Relaxation rate of a facilitated spin chain with additive rates

In equilibrium the sites of an infinite chain independently hold 0 or 1, with probabilities 1/4 and 3/4. Site i is redrawn at a rate equal to the number of the sets {i − 1, i + 2}, {i + 1, i + 2} and {i + 1, i + 3} that hold only 1's. Bound the generator's gap Δ.

All bounds are rounded outwards (lower ones down, upper ones up). The percentage width comes from the printed bounds.

Minus the generator is H = Σhᵢ, where hᵢ = g(1 − average over site i), and the rate g depends on the context, which is written with a dot for that site. A site with 111 on its right is always mobile, so that string can spread to free any site, and only constants are invariant.

On 2 free sites (in parentheses) between fixed ones, the slowest blocks of H are
0(00,01,10,11)101: [[3,−3,0,0], [−1,4,0,−3], [0,0,3,−3], [0,−1,−1,2]]/4, eigenvalues 0, 1/2, 1, 3/2
0(00,01,10,11)110: [[3,−3,0,0], [−1,7,0,−6], [0,0,6,−6], [0,−2,−2,4]]/4, characteristic polynomial x(8x³ − 40x² + 59x − 24), eigenvalues 0, 0.671, 1.70, 2.63
0(00,01,10,11)111: [[6,−6,0,0], [−2,8,0,−6], [0,0,9,−9], [0,−2,−3,5]]/4, characteristic polynomial x(8x³ − 56x² + 119x − 72), eigenvalues 0, 1.03, 2.55, 3.42
0(01,10,11)010 (and 3 more with this spectrum): [[3,0,−3], [0,3,−3], [−1,−1,2]]/4, eigenvalues 0, 3/4, 5/4
0(01,11)100 (and 1 more with this spectrum): [[3,−3], [−1,1]]/4, eigenvalues 0, 1
1(00,01,10,11)101: [[6,−3,−3,0], [−1,7,0,−6], [−1,0,4,−3], [0,−2,−1,3]]/4, eigenvalues 0, 1, 3/2, 5/2
1(00,01,10,11)110: [[6,−3,−3,0], [−1,10,0,−9], [−1,0,7,−6], [0,−3,−2,5]]/4, characteristic polynomial x(x − 2)(8x² − 40x + 41), eigenvalues 0, (10 − 3√2)/4, 2, (10 + 3√2)/4

On 3 free sites, the slowest blocks of H are
0(000,001,010,011,100,101,110,111)101: [[3,−3,0,0,0,0,0,0], [−1,4,0,−3,0,0,0,0], [0,0,6,−3,0,0,−3,0], [0,−1,−1,8,0,0,0,−6], [0,0,0,0,6,−3,−3,0], [0,0,0,0,−1,7,0,−6], [0,0,−1,0,−1,0,5,−3], [0,0,0,−2,0,−2,−1,5]]/4, characteristic polynomial x(x − 1)(256x⁶ − 2560x⁵ + 10128x⁴ − 20168x³ + 21086x² − 10746x + 1989), eigenvalues 0, 0.406, 1, 1.13, 1.38, …
0(000,001,010,011,100,101,110,111)110: [[3,−3,0,0,0,0,0,0], [−1,7,0,−6,0,0,0,0], [0,0,9,−6,0,0,−3,0], [0,−2,−2,10,0,0,0,−6], [0,0,0,0,6,−3,−3,0], [0,0,0,0,−1,10,0,−9], [0,0,−1,0,−1,0,8,−6], [0,0,0,−2,0,−3,−2,7]]/4, eigenvalues 0, 0.554, 1.20, 1.57, 1.87, …
0(001,010,011,101,110,111)010 (and 1 more with this spectrum): [[3,0,−3,0,0,0], [0,3,−3,0,0,0], [−1,−1,5,0,0,−3], [0,0,0,3,0,−3], [0,0,0,0,3,−3], [0,0,−1,−1,−1,3]]/4, characteristic polynomial x(4x − 3)²(4x − 5)(4x² − 9x + 3), eigenvalues 0, (9 − √33)/8, 3/4 (×2), 5/4, (9 + √33)/8

A short certificate, checked exactly, is M = 0.16{h₁,h₂} + 0.3{h₂,h₃} + 0.54{h₃,h₄} + 0.19{h₁,h₃} + 0.81{h₂,h₄} + {h₁,h₄} + ΣᵢΣ_P aᵢ(P) g(P) Pᵢ ≥ 0, where h = Σg(P) P, with one projector P for each context:
context | g | a₁, a₂, a₃, a₄ | g − Σa
0·101 | 1 | 0.3, 0.1, 0.13, 0.38 | 0.09
0·110 | 1 | 0.07, 0.29, 0.27, 0.28 | 0.09
0·111 | 2 | 0.35, 0.37, 0.64, 0.55 | 0.09
1·010 | 1 | 0.12, 0.01, 0.2, 0.58 | 0.09
1·011 | 1 | −0.08, 0.78, −0.37, 0.58 | 0.09
1·101 | 1 | 0.25, 0.4, 0.2, 0.06 | 0.09
1·110 | 2 | 0.2, 0.8, 0.4, 0.51 | 0.09
1·111 | 3 | 0.4, 0.5, 1, 1.01 | 0.09
The anticommutators have total weight 1 at each distance up to 3, as in H², and farther terms commute and have products ≥ 0. So the translates of M add up to at most H² − 0.09H, and Δ ≥ 0.09.

Upper bounds. A test function Σₓe^(ikx)uₓ gives Δ ≤ f/S, its Dirichlet form over its variance, per site. Below, [w] is 1 where the string w occurs and 0 elsewhere. For u = [000000] at k = 0, f sums probability × rate × |change|² over one direction of each move that contributes: 00000(1→0)101 27/262144 × 1/4 × 1; 00000(1→0)110 27/262144 × 1/4 × 1; 00000(1→0)111 81/262144 × 1/2 × 1. S is the Fourier sum of the covariances at all distances, and both come from unrounded values. The best few distinct bounds from each length of string, with k the best multiple of π/2 or π/3 for each u:
u | mean | covariance at distance 0, 1, … | k | S | f | Δ ≤
[0] | 1/4 | 3/16 | 0 | 3/16 | 81/256 | 27/16
[00] | 1/16 | 15/256, 3/256 | 0 | 21/256 | 81/1024 | 27/28
[10] | 3/16 | 39/256, −9/256 | π | 57/256 | 351/1024 | 117/76
[000] | 1/64 | 63/4096, 15/4096, 3/4096 | 0 | 99/4096 | 27/2048 | 6/11
[100] | 3/64 | 183/4096, −9/4096, −9/4096 | π/2 | 201/4096 | 135/2048 | 90/67
[0000] | 1/256 | 255/65536, 63/65536, 15/65536, 3/65536 | 0 | 417/65536 | 27/8192 | 72/139
[00000] | 1/1024 | 0.000976, 0.000243, 0.0000601, 0.0000143, … | 0 | 1695/1048576 | 27/32768 | 288/565
[000000] | 1/4096 | 0.000244, 0.0000610, 0.0000152, 3.76×10⁻⁶, … | 0 | 6813/16777216 | 27/131072 | 384/757
Optimizing u on 2, 3, 7, 9 sites (2, 4, 64, 256 parameters, 0.3 s) gives Δ ≤ 0.955, 0.516, 0.338, 0.313 at k = 0.

Lower bounds. Let εₘ be the least nonzero level of m consecutive terms with the worst fixed boundary. Terms more than 3 apart commute, so their products are ≥ 0, and ‖h‖ ≤ 3. Squaring the block and adding its translates, as Knabe did, then gives Δ ≥ (mεₘ − 3² × 3)/(m − 3), which no length below makes positive. More flexibly, a semidefinite program makes Σᵢⱼhᵢhⱼ/(m − |i − j|) − γΣhᵢ/m + Y⊗1 − 1⊗Y ≥ 0 on the block, where Y acts on the excited states of m − 1 terms, within each class of strings that they connect. Over all translates Y cancels and only distant products are missing, so H² ≥ γH and Δ ≥ γ.
m | largest matrix | εₘ ≥ | that boundary | unknowns in Y | γ | seconds
4 | 16 | 0.3256 | 0…010 | 252 | 0.174 | 0.2
5 | 32 | 0.2973 | 0…010 | 1112 | 0.236 | 0.8
6 | 64 | 0.2834 | 0…010 | 4672 | 0.249 | 22
7 | 128 | 0.2764 | 0…010 | – | not run | 0.1
8 | 256 | 0.2719 | 0…010 | – | not run | 0.4

What mattered at m = 5. Each version of that inequality is limited by a worst block state (uncertified), whose products at distance 0, 1, … add up to about the best γ, in units of its energy. With Y = 0 it has 4, 5, 61, 8, 22% of its energy on successive terms (averaged over degenerate states), whereas Y forces equal shares.
version | % of its energy in the leading contexts | products by distance | γ
Y = 0 | 0·110: 60, 1·011: 14, 1·010: 12, 0·101: 8, the rest: 6 | 1.067, −0.372, −0.737, 0.017, 0.008 | none
no products beyond distance 3 | 0·111: 64, 0·110: 17, 0·101: 12, 1·011: 3, the rest: 4 | 1.691, −1.140, −0.190, −0.171 | 0.189
full | 0·111: 63, 0·110: 20, 0·101: 12, 1·011: 2, the rest: 3 | 1.652, −1.153, −0.144, −0.135, 0.016 | 0.236

So 0.249 ≤ Δ ≤ 0.313, a width of 20% of the upper bound.